Rotating before bounding: ten Majorana fermions with eight couplings

The γᵢ are Hermitian, with γᵢγⱼ + γⱼγᵢ = 2δᵢⱼ, and act on 32 states, of both fermion parities. A string is a Hermitian product such as iγ₁γ₂, and squares to 1. Enclose the lowest eigenvalue E₀ of
  (a) H = 3γ₁γ₂γ₃γ₇ + γ₁γ₂γ₇γ₁₀ − 2γ₁γ₅γ₆γ₈ + 2γ₂γ₃γ₄γ₅ − 2γ₂γ₃γ₅γ₆ − 3γ₂γ₃γ₆γ₈ − 2γ₂γ₃γ₉γ₁₀ − 2γ₃γ₅γ₇γ₉
  (b) H = −2γ₁γ₂γ₃γ₇ + 2γ₁γ₂γ₇γ₁₀ + 2γ₁γ₅γ₆γ₈ − 2γ₂γ₃γ₄γ₅ − 2γ₂γ₃γ₅γ₆ − γ₂γ₃γ₆γ₈ − 2γ₂γ₃γ₉γ₁₀ + γ₃γ₅γ₇γ₉

Bounds, including intermediate ones, are rounded outwards (lower ones down, upper ones up). Percentages come from the rounded numbers as printed.

(a) A sum Σ aP of mutually anticommuting strings squares to Σ a², so it is at least −√(Σ a²). Splitting the terms into such groups,
  2γ₂γ₃γ₄γ₅ − 2γ₂γ₃γ₅γ₆ ≥ −√(4 + 4) = −2√2
  3γ₁γ₂γ₃γ₇ − 2γ₁γ₅γ₆γ₈ ≥ −√(9 + 4) = −√13
  −3γ₂γ₃γ₆γ₈ − 2γ₃γ₅γ₇γ₉ + γ₁γ₂γ₇γ₁₀ ≥ −√(9 + 4 + 1) = −√14
  −2γ₂γ₃γ₉γ₁₀ ≥ −2
and E₀ ≥ −2 − 2√2 − √13 − √14 ≥ −12.1757.

A unitary U = exp(iθG/2) keeps the spectrum but changes this bound, so G and θ can be chosen to improve it. A string P that anticommutes with G becomes U†PU = cP + i·sPG, where c = cos θ and s = sin θ. G = iγ₅γ₈ with c = 0.6, s = −0.8 sends
  2γ₂γ₃γ₄γ₅ → 1.2γ₂γ₃γ₄γ₅ + 1.6γ₂γ₃γ₄γ₈, −2γ₂γ₃γ₅γ₆ → −1.2γ₂γ₃γ₅γ₆ + 1.6γ₂γ₃γ₆γ₈, −3γ₂γ₃γ₆γ₈ → −1.8γ₂γ₃γ₆γ₈ − 2.4γ₂γ₃γ₅γ₆, −2γ₃γ₅γ₇γ₉ → −1.2γ₃γ₅γ₇γ₉ + 1.6γ₃γ₇γ₈γ₉
and gives H′ = 3γ₁γ₂γ₃γ₇ + γ₁γ₂γ₇γ₁₀ − 2γ₁γ₅γ₆γ₈ + 1.2γ₂γ₃γ₄γ₅ + 1.6γ₂γ₃γ₄γ₈ − 3.6γ₂γ₃γ₅γ₆ − 0.2γ₂γ₃γ₆γ₈ − 2γ₂γ₃γ₉γ₁₀ − 1.2γ₃γ₅γ₇γ₉ + 1.6γ₃γ₇γ₈γ₉.

Grouping again,
  1.2γ₂γ₃γ₄γ₅ − 3.6γ₂γ₃γ₅γ₆ + 1.6γ₃γ₇γ₈γ₉ + γ₁γ₂γ₇γ₁₀ ≥ −4.238
  3γ₁γ₂γ₃γ₇ − 2γ₁γ₅γ₆γ₈ ≥ −3.606
  1.6γ₂γ₃γ₄γ₈ − 0.2γ₂γ₃γ₆γ₈ − 1.2γ₃γ₅γ₇γ₉ ≥ −2.01
  −2γ₂γ₃γ₉γ₁₀ ≥ −2
so E₀ ≥ −11.854.

For an upper bound, use the original H and start from the uniform mixture with γ₂γ₃γ₄γ₅ = γ₁γ₂γ₃γ₇ = −1, γ₂γ₃γ₆γ₈ = γ₂γ₃γ₉γ₁₀ = 1. Apply U in turn for
  G = iγ₂γ₅γ₆γ₇γ₈γ₉, c₁ = 4/5, s₁ = −3/5
  G = iγ₄γ₆, c₂ = 12/13, s₂ = 5/13
  G = iγ₂γ₃γ₅γ₆γ₇γ₈, c₃ = 24/25, s₃ = 7/25
Only products of the fixed strings have nonzero means in the starting state, so ⟨γ₁γ₂γ₃γ₇⟩ = −c₃ = −24/25, ⟨γ₁γ₂γ₇γ₁₀⟩ = 0, ⟨γ₁γ₅γ₆γ₈⟩ = s₃ = 7/25, ⟨γ₂γ₃γ₄γ₅⟩ = −c₂c₃ = −288/325, ⟨γ₂γ₃γ₅γ₆⟩ = s₂ = 5/13, ⟨γ₂γ₃γ₆γ₈⟩ = c₁c₂ = 48/65, ⟨γ₂γ₃γ₉γ₁₀⟩ = 1, ⟨γ₃γ₅γ₇γ₉⟩ = −s₁c₃ = 72/125. This gives ⟨H⟩ = 3·(−24/25) − 2·(7/25) + 2·(−288/325) − 2·(5/13) − 3·(48/65) − 2 − 2·(72/125) ≤ −11.3489.

Hence −11.854 ≤ E₀ ≤ −11.3489, a gap of 4.5% of the trial energy's depth below the spectrum's mean (at 0). Numerically (uncertified) E₀ ≈ −11.5226, so the lower bound has 66% of the slack.

(b) Grouping the terms,
  −2γ₂γ₃γ₄γ₅ − 2γ₂γ₃γ₅γ₆ ≥ −√(4 + 4) = −2√2
  −2γ₁γ₂γ₃γ₇ + 2γ₁γ₅γ₆γ₈ + 2γ₁γ₂γ₇γ₁₀ ≥ −√(4 + 4 + 4) = −2√3
  −γ₂γ₃γ₆γ₈ + γ₃γ₅γ₇γ₉ ≥ −√(1 + 1) = −√2
  −2γ₂γ₃γ₉γ₁₀ ≥ −2
and E₀ ≥ −2 − 3√2 − 2√3 ≥ −9.7068.

G = iγ₁γ₂γ₃γ₄γ₆γ₈ with c = 0.6, s = −0.8 sends
  −2γ₁γ₂γ₃γ₇ → −1.2γ₁γ₂γ₃γ₇ − 1.6γ₄γ₆γ₇γ₈, 2γ₁γ₅γ₆γ₈ → 1.2γ₁γ₅γ₆γ₈ − 1.6γ₂γ₃γ₄γ₅, −2γ₂γ₃γ₄γ₅ → −1.2γ₂γ₃γ₄γ₅ − 1.6γ₁γ₅γ₆γ₈, −2γ₂γ₃γ₅γ₆ → −1.2γ₂γ₃γ₅γ₆ + 1.6γ₁γ₄γ₅γ₈, γ₃γ₅γ₇γ₉ → 0.6γ₃γ₅γ₇γ₉ − 0.8γ₁γ₂γ₄γ₅γ₆γ₇γ₈γ₉
and gives H′ = −1.2γ₁γ₂γ₃γ₇ − 1.6γ₄γ₆γ₇γ₈ + 2γ₁γ₂γ₇γ₁₀ − 0.4γ₁γ₅γ₆γ₈ − 2.8γ₂γ₃γ₄γ₅ − 1.2γ₂γ₃γ₅γ₆ + 1.6γ₁γ₄γ₅γ₈ − γ₂γ₃γ₆γ₈ − 2γ₂γ₃γ₉γ₁₀ + 0.6γ₃γ₅γ₇γ₉ − 0.8γ₁γ₂γ₄γ₅γ₆γ₇γ₈γ₉.

Grouping again,
  −2.8γ₂γ₃γ₄γ₅ − 1.2γ₂γ₃γ₅γ₆ − 1.6γ₄γ₆γ₇γ₈ + 2γ₁γ₂γ₇γ₁₀ ≥ −3.98
  −1.2γ₁γ₂γ₃γ₇ + 1.6γ₁γ₄γ₅γ₈ − 0.4γ₁γ₅γ₆γ₈ ≥ −2.04
  −γ₂γ₃γ₆γ₈ + 0.6γ₃γ₅γ₇γ₉ − 0.8γ₁γ₂γ₄γ₅γ₆γ₇γ₈γ₉ ≥ −1.415
  −2γ₂γ₃γ₉γ₁₀ ≥ −2
so E₀ ≥ −9.435.

For an upper bound, use the original H and start from the uniform mixture with γ₂γ₃γ₅γ₆ = γ₁γ₂γ₃γ₇ = γ₂γ₃γ₉γ₁₀ = 1, γ₃γ₅γ₇γ₉ = −1. Apply U in turn for
  G = iγ₄γ₆, c₁ = 21/29, s₁ = 20/29
  G = iγ₂γ₃γ₅γ₆γ₇γ₈, c₂ = 12/13, s₂ = 5/13
  G = iγ₃γ₁₀, c₃ = 24/25, s₃ = 7/25
  G = iγ₂γ₅γ₆γ₇γ₈γ₉, c₄ = 24/25, s₄ = −7/25
Then ⟨γ₁γ₂γ₃γ₇⟩ = c₂c₃ = 288/325, ⟨γ₁γ₂γ₇γ₁₀⟩ = −c₂s₃ = −84/325, ⟨γ₁γ₅γ₆γ₈⟩ = −s₂c₄ = −24/65, ⟨γ₂γ₃γ₄γ₅⟩ = s₁c₂c₃ = 1152/1885, ⟨γ₂γ₃γ₅γ₆⟩ = c₁c₃c₄ = 12096/18125, ⟨γ₂γ₃γ₆γ₈⟩ = −c₂c₃s₄ = 2016/8125, ⟨γ₂γ₃γ₉γ₁₀⟩ = 1, ⟨γ₃γ₅γ₇γ₉⟩ = −c₂c₃c₄ = −6912/8125. This gives ⟨H⟩ = −2·(288/325) + 2·(−84/325) + 2·(−24/65) − 2·(1152/1885) − 2·(12096/18125) − 2016/8125 − 2 − 6912/8125 ≤ −8.6835.

Hence −9.435 ≤ E₀ ≤ −8.6835, a gap of 8.7% of the trial energy's depth below the spectrum's mean (at 0). Numerically E₀ ≈ −8.8884, so the lower bound has 73% of the slack.